Lower bounds from spin-reflection positivity for an open chain of 11 sites in the attractive Hubbard model

The 11 sites have one orbital each, and the 10 bonds are 1–2–…–11. The Hamiltonian is H = −t Σ hᵢⱼ + U Σ nᵢ↑nᵢ↓, where hᵢⱼ = Σσ (c†ᵢσ cⱼσ + h.c.) hops along a bond. Here t = 1 and U = −8, so energies are in units of t.

E(N) is the lowest energy of this finite lattice model with N electrons. We certify E(10) and its even neighbours.

Bounds are rounded outwards (lower ones down, upper ones up), unless marked ≈. Differences and percentages come from the printed numbers, and errors marked < are rounded up.

Every multiplet of 10 electrons has a state with five of each spin. Its amplitudes form a 462×462 matrix W, indexed by the up and down occupations a and b. H acts as L(W) = TW + WT + D∘W, where T is the one-body operator for five spinless fermions, ∘ multiplies entries and D(a, b) = −8a·b. So D is minus a Gram matrix.

Replacing a Hermitian W by |W| can't raise that term and changes no other, so some lowest state has W₀ ⪰ 0 (Lieb). If W ≻ 0 and L(W) ⪰ eW, then E(10) tr(W₀W) = tr(W₀L(W)) ≥ e tr(W₀W). This matrix form of Barta's bound needs only 462×462 factorizations for 213,444 amplitudes. The one-electron levels are ±1.932, ±1.732, ±1.414, ±1, ±0.518 and 0. W = 1 has L(W) = 2T − 40, so the lowest five give e ≈ 2×(−6.596) − 40 = −53.192. The best determinant found gives −42.46474 and a converged Lanczos vector −43.36933. Errors below are measured from the latter, as shares of the correlation energy between the two, 0.90459.

The matrix exp(−βT) is a number-projected BCS state, and multiplying its entries by exp(−gD), a Gutzwiller factor, keeps it positive. With tr W² = 1 and δ = 10⁻⁷ added to the diagonal, the largest e and the Rayleigh quotient bracket E(10) (a dash is below −100):

β | g = 0 | g = 0.05 | g = 0.1 | g = 0.2 | g = 0.3
0.1 | [−48.6, −41.7] | [−50.0, −41.2] | [−51.0, −40.8] | [−52.2, −40.4] | [−52.8, −40.1]
0.2 | [−45.1, −42.56] | [−47.3, −42.1] | [−49.0, −41.6] | [−51.2, −40.8] | [−52.3, −40.3]
0.3 | [−51.7, −42.60] | [−45.1, −42.61] | [−47.3, −42.1] | [−50.2, −41.1] | [−51.8, −40.5]
0.5 | [−86, −41.2] | [−51.2, −42.69] | [−44.6, −42.78] | [−48.6, −41.7] | [−51.0, −40.8]
1 | [–, −36.5] | [−77, −40.7] | [−50.4, −42.72] | [−46.3, −42.63] | [−49.5, −41.4]
2 | [–, −32.8] | [−100, −38.2] | [−62, −41.4] | [−49.7, −42.85] | [−49.3, −41.8]

The best lower bound here, at β = 0.5 and g = 0.1, errs by 136%, and the best upper bound, at β = 2 and g = 0.2, by 57%. Lanczos vectors grown from W = 1 needn't be positive, so δ is tuned for their lower bounds.

steps | least eigenvalue of W | δ | E(10) ≥ | error | E(10) ≤ | error
4 | −9×10⁻⁴ | 0.03 | −45.02 | 182% | −42.725 | 71%
8 | −0.02 | 0.1 | −46.89 | 389% | −43.183 | 21%
12 | −0.008 | 0.1 | −48.31 | 546% | −43.304 | 7.2%
16 | −0.007 | 0.1 | −48.69 | 588% | −43.344 | 2.8%
24 | −0.003 | 0.01 | −48.12 | 525% | −43.3661 | 0.36%
32 | −5×10⁻⁴ | 0.003 | −47.69 | 478% | −43.36915 | 0.020%
48 | −2×10⁻⁵ | 3×10⁻⁵ | −44.96 | 176% | −43.36933 | <0.002%

After 143 Lanczos steps, W's eigenvalues begin 0.485, 0.272, 0.268, 0.213 and 0.211, and two of the 462 are below 10⁻⁷. With δ = 10⁻¹⁰ it proves −43.36937 ≤ E(10) ≤ −43.36933, in 2.0 s. Other sectors go the same way.

N | size of W | free electrons | E(N) ≥ | E(N) ≤ | E(N) − E(N − 2)
4 | 55 | −7.328 | −17.7876 | −17.7875 | –
6 | 165 | −10.156 | −26.5272 | −26.5271 | [−8.7397, −8.7395]
8 | 330 | −12.156 | −35.0770 | −35.0769 | [−8.5499, −8.5497]
10 | 462 | −13.192 | −43.3694 | −43.3693 | [−8.2925, −8.2923]
12 | 462 | −13.192 | −51.3694 | −51.3693 | [−8.0001, −7.9999]
14 | 330 | −12.156 | −59.0770 | −59.0769 | [−7.7077, −7.7075]

So at N = 10 the next pair costs 0.2922 to 0.2926 more than the last, against 1.036 for free electrons.